The transverse-field Ising model on a 10-site fragment of the face-centred cubic lattice, at Γ = 0.5

With Pauli matrices on 10 sites, H = C − Γ Σ Xᵢ and C = Σ J ZᵢZⱼ over 14 bonds:
J = 2 on 4–8, 5–10
J = 1 on 2–4, 2–8, 3–5, 3–10, 4–6, 5–7, 6–8, 7–10
J = −1 on 1–4, 1–5, 4–9, 5–9
Bound the lowest energy E₀.

Bounds are rounded outwards (lower ones down, upper ones up), and the values g(b) are rounded down before they are summed. Errors come from the printed bounds.

C is least, −8, in 50 configurations, such as {1,4,5,9} down, which frustrates 2–8, 3–10, 6–8, 7–10. So −8 − 10×0.5 = −13 ≤ E₀ ≤ −8. Give each site half of its bonds' energy, of size at most ½Σ|J|. Xᵢ anticommutes with that, so E₀ ≥ −6×√(0.5² + 1²) − 2×√(0.5² + 2²) − 2×√(0.5² + 3²) ≥ −16.915. That ignores frustration. Sharing out only 0.15C, and bounding the rest by C's minimum, E₀ ≥ −0.85×8 − 6×√(0.5² + 0.15²) − 2×√(0.5² + 0.3²) − 2×√(0.5² + 0.45²) ≥ −12.444.

No off-diagonal element is positive, so E₀ ≥ min Hψ/ψ over configurations, for any ψ > 0 (Barta). Take ψ = r^(C/2) with r = 0.65. If flipping site i raises C by 2bᵢ, then Hψ/ψ = Σ g(bᵢ) with g(b) = −b/2 − 0.5×0.65ᵇ, which is at least −3.038 at b = 6, −2.09 at 4, −1.212 at 2, −0.5 at 0, −0.184 at −2, −0.802 at −4, −3.63 at −6. The worst configuration at each value of C:
C | configurations | down spins of the worst | Hψ/ψ
−8 | 50 | {1,4,5,9} | 2g(6) + 2g(2) + 6g(0) ≥ −11.5
−4 | 340 | {2,3,6,8} | g(6) + 3g(2) + 4g(0) + 2g(−2) ≥ −9.042
0 | 318 | {2,6,8} | g(6) + 2g(2) + 3g(0) + 3g(−2) + g(−4) ≥ −8.316
4 | 216 | {1,4,9} | g(6) + 5g(0) + 2g(−2) + g(−4) + g(−6) ≥ −10.338
8 | 78 | {2…8} | g(4) + 2g(0) + 5g(−2) + g(−4) + g(−6) ≥ −8.442
12 | 20 | {1,2,9} | g(2) + 6g(−2) + 2g(−4) + g(−6) ≥ −7.55
16 | 2 | {1,9} | 6g(−2) + 2g(−4) + 2g(−6) ≥ −9.968
So Barta's bound is E₀ ≥ −11.5.

The eigenvector certifies −10.46718 ≤ E₀ ≤ −10.46717. It has mean X ≈ 0.56, and weight ≈ 0.93 on the 50 minima of C. Optimized Barta and Rayleigh bounds, with sizes counted after symmetry, and errors from that upper end relative to the 2.46717 that it gains below −8:
  log ψ ∝ C (1 parameter): −11.482 (41%) and −10.237 (9.3%)
  a weight per bond (4 parameters): −10.936 (19%) and −10.372 (3.9%)
  + ZᵢZⱼ at distance 2 (9 parameters): −10.707 (9.7%) and −10.433 (1.4%)
  + all ZᵢZⱼ (14 parameters, 0.1 s): −10.668 (8.1%) and −10.443 (0.98%)
  + any function of each bᵢ (19 parameters): −10.494 (1.1%) and −10.455 (0.49%)
Minimizing ⟨H⟩ subject only to ⟨O†O⟩ ≥ 0 needs no enumeration. It gives −11.185 (29%; 46 moments) with O spanned by 1 and single Paulis, −10.803 (14%; 81 moments) with bond ZZ too and −10.4699 (0.11%; 390 moments, 0.3 s) with all bond strings.

The two simple lower bounds at other fields, each retuned, with wC shared out among the sites and the rest bounded by C's minimum:
Γ | w | anticommutation ≥ | r | Barta ≥ | E₀ ≤
0.25 | 0.1 | −10.24 | 0.57 | −9.68 | −9.15
1 | 0.3 | −16.89 | 0.731 | −15.38 | −13.64
3 | 0.95 | −34.66 | 0.8654 | −33.02 | −31.41
10 | 1 | −101.58 | 0.9528 | −101.13 | −100.47